A two-dimensional donor with Rashba coupling, in a Zeeman field

In effective atomic units, H = ½p² + 2(σ_xp_y − σ_yp_x) − 0.25σ_z − 1/r, with Pauli matrices σ. Enclose E, the lowest level with J_z = L_z + σ_z/2 = 1/2, in the 2D continuum.

Bounds, including intermediate ones, are rounded outwards (lower ones down, upper ones up), and each ε up to which W ≥ 0 is proved is rounded down. Gaps and percentages come from the printed numbers.

Without the attraction, H₀ has the lowest band ½p² − √((2p_y)² + (2p_x)² + 0.25²). At its minimum the spin makes an angle with the field whose cosine is 0.0625, and the energy is E₀ = −2²/2 − 0.25²/8 = −257/128.

Absorbing the coupling into a matrix gauge field costs at most (4 + 4)/2, so the diamagnetic inequality gives E ≥ −2 − 4 − 0.25 = −6.25. Giving 0.25p² to the attraction puts its lowest level in this sector, n = 1/2, at −2/0.5. Then the band of H₀ − 0.25p² starts at −2²/1 − 0.5·0.25²/8 ≥ −4.004. Together, E ≥ −8.004. From above, the trial function e^(−λr) with n, m, spin = 1/2, 0, ↑ has ⟨H⟩ = 0.5λ² − 2λ − 0.25, and λ = 2 gives E ≤ −2.25.

To prove E ≥ ε, show that H − ε has no negative eigenvalue. For a share t of the kinetic energy, write H − ε = [t(p² + λ²)/2 − 1/r] + W. The bracket is diagonal in the Sturmians, which are Coulomb functions with the common exponent λ and ⟨1/r⟩ = 1. Its entries are tλn − 1, with n = radial nodes + |m| + ½, so only the first few are negative. If W ≥ 0, then W ≥ WP(PWP)⁻¹PW for any projector P (Aronszajn), and with P on a few Sturmians that leaves a finite matrix. For one function φ, with w = ⟨s, Wφ⟩ on each Sturmian s, the determinant changes sign, so that one negative eigenvalue is lifted, if ⟨φ, Wφ⟩ + Σw²/(tλn − 1) < 0. Sturmians left out of a table have w = 0.

Take t = 0.39, λ = 3.5 and ε = −5.68. Then the band of H₀ − 0.195p² starts at −2²/1.22 − 0.61·0.25²/8 ≥ −3.28346. That is at least ε + tλ²/2 = −3.29125, so W ≥ 0. For the single Sturmian φ with n, m, spin = 1/2, 0, ↑,
  Wφ = [1.0675/r − 0.445 + 2(σ_xp_y − σ_yp_x) − 0.25σ_z]φ.
The table has each operator's element between s and φ at λ = 1. By scaling, w is their sum with the weights −0.445/3.5 ≈ −0.12714, 2 and −0.25/3.5 ≈ −0.071429, plus 1.0675 for s = φ.
s (n, m, spin) | overlap | σ_xp_y − σ_yp_x | σ_z | w | tλn − 1 | w²/(tλn − 1)
1/2, 0, ↑ | 1/2 | 0 | 1/2 | 0.9682 | −0.3175 | −2.952
3/2, 0, ↑ | −1/2 | 0 | −1/2 | 0.09928 | 1.0475 | 0.0094
3/2, 1, ↓ | 0 | √2/2 | 0 | 1.414 | 1.0475 | 1.909
The last column and ⟨φ, Wφ⟩ = 0.9682 add up to −0.065 < 0. That lifts the bracket's only negative entry, so E ≥ −5.68.

A mixture φ = Σ c·s does better, at t = 0.46, λ = 2.5 and ε = −5.16. Then the band of H₀ − 0.23p² starts at −2²/1.08 − 0.54·0.25²/8 ≥ −3.70793. That covers ε + tλ²/2 = −3.7225. With ⟨X⟩ for ⟨s, Xφ⟩ at λ = 2.5,
  w = ⟨s, Wφ⟩ = 1.35·n·c + 2.035⟨1⟩ + 2⟨σ_xp_y − σ_yp_x⟩ − 0.25⟨σ_z⟩.
s (n, m, spin) | c | ⟨1⟩ | ⟨σ_xp_y − σ_yp_x⟩ | ⟨σ_z⟩ | w | tλn − 1 | w²/(tλn − 1)
1/2, 0, ↑ | 20 | 3.6000 | −4.9497 | 3.6000 | 10.027 | −0.425 | −236.57
3/2, 0, ↑ | 2 | −2.4000 | −1.2247 | −2.4000 | −2.6834 | 0.725 | 9.9319
3/2, 1, ↓ | −7 | −3.853590 | 14.84924 | 3.853590 | 6.7180 | 0.725 | 62.250
5/2, 0, ↑ | −1 | −1.8000 | 4.9497 | −1.8000 | 3.3114 | 1.875 | 5.8482
5/2, 1, ↓ | −1 | 1.4249 | 2.4495 | −1.4249 | 4.7799 | 1.875 | 12.185
7/2, 0, ↑ | 0 | 0.60000 | 1.2247 | 0.60000 | 3.5204 | 3.025 | 4.0969
7/2, 1, ↓ | 0 | 0.56569 | −1.7321 | −0.56569 | −2.1716 | 3.025 | 1.5590
Here Σ cw = 140.1 and the last column sums to −140.7. Their total is negative, so E ≥ −5.16.

Now P takes all Sturmians with n ≤ N. The upper bound is Rayleigh–Ritz's in the same shells, with its own λ, and both are checked in interval arithmetic.
N | functions | λ | t | lower | upper | gap/binding | seconds, given λ
1/2 | 1 | 3.5 | 0.39 | −5.68 | −2.2 | 1.1 | 0.009
3/2 | 3 | 3 | 0.408 | −5.23 | −4.89 | 0.11 | 0.01
5/2 | 5 | 3 | 0.4 | −5.145 | −5.083 | 0.020 | 0.009
9/2 | 9 | 3 | 0.398 | −5.12810 | −5.12683 | 4.1e-4 | 0.01
13/2 | 13 | 3 | 0.398 | −5.1277431 | −5.127718 | 8.0e-6 | 0.01
19/2 | 19 | 3 | 0.39 | −5.127736116 | −5.127736046 | 2.2e-8 | 0.009
The binding energy obeys 3.119923546 ≤ E₀ − E ≤ 3.119923616, and relative gaps use its lower end. The earlier lower bounds fall short of the best upper one by 36% (diamagnetic inequality), 92% (shared kinetic energy), 18% (one-function projection) and 1.0% (mixture).

Perturbation theory from −2 adds −0.25 at first order, and −4 (|m| = 1) at second order. Its total, −6.25, is below the best lower bound by 36% of the binding energy.

At N = 9/2 and λ = 3, a small t leaves more Sturmians with tλn < 1, and a large t makes W ≥ 0 fail sooner:
t | 1/(tλ) | W ≥ 0 is proved up to ε = | lower
0.04 | 8.33 | −2.271 | none found
0.1 | 3.33 | −2.680 | −5.143
0.2 | 1.67 | −3.407 | −5.1309
0.398 | 0.838 | −5.118 | −5.12810
0.69 | 0.483 | −9.560 | −9.57

The best Ritz function's moments (uncertified), with the first trial's in brackets, are ⟨1/r⟩ ≈ 4.83 (4.00), ⟨r⟩ ≈ 0.389 (0.500), ⟨σ_xp_y − σ_yp_x⟩ ≈ −2.62 (0) and ⟨σ_z⟩ ≈ 0.376 (1.00). The weights of abs(m) = 0 and 1 are 0.6881 and 0.3119.

Varying the Zeeman field:
Zeeman field | E₀ | binding at least | at most
0 | −2 | 3.0390 | 3.0391
0.125 | −1025/512 | 3.0800 | 3.0801
0.25 | −257/128 | 3.1199 | 3.1200
0.5 | −65/32 | 3.1957 | 3.1958
1 | −2.125 | 3.3301 | 3.3302

The sector's lowest level of H + gσ_z is concave in g, and its slope is the mean ⟨σ_z⟩. So the chords between lower bounds at ±g and E ≤ −5.127736046 enclose that mean.
g | lower at g | lower at −g | mean ≥ | ≤
0.07 | −5.101816574 | −5.154488106 | 0.370 | 0.383
0.007 | −5.125106499 | −5.130374058 | 0.3756 | 0.3769
0.0008 | −5.127435167 | −5.128037174 | 0.37609 | 0.37641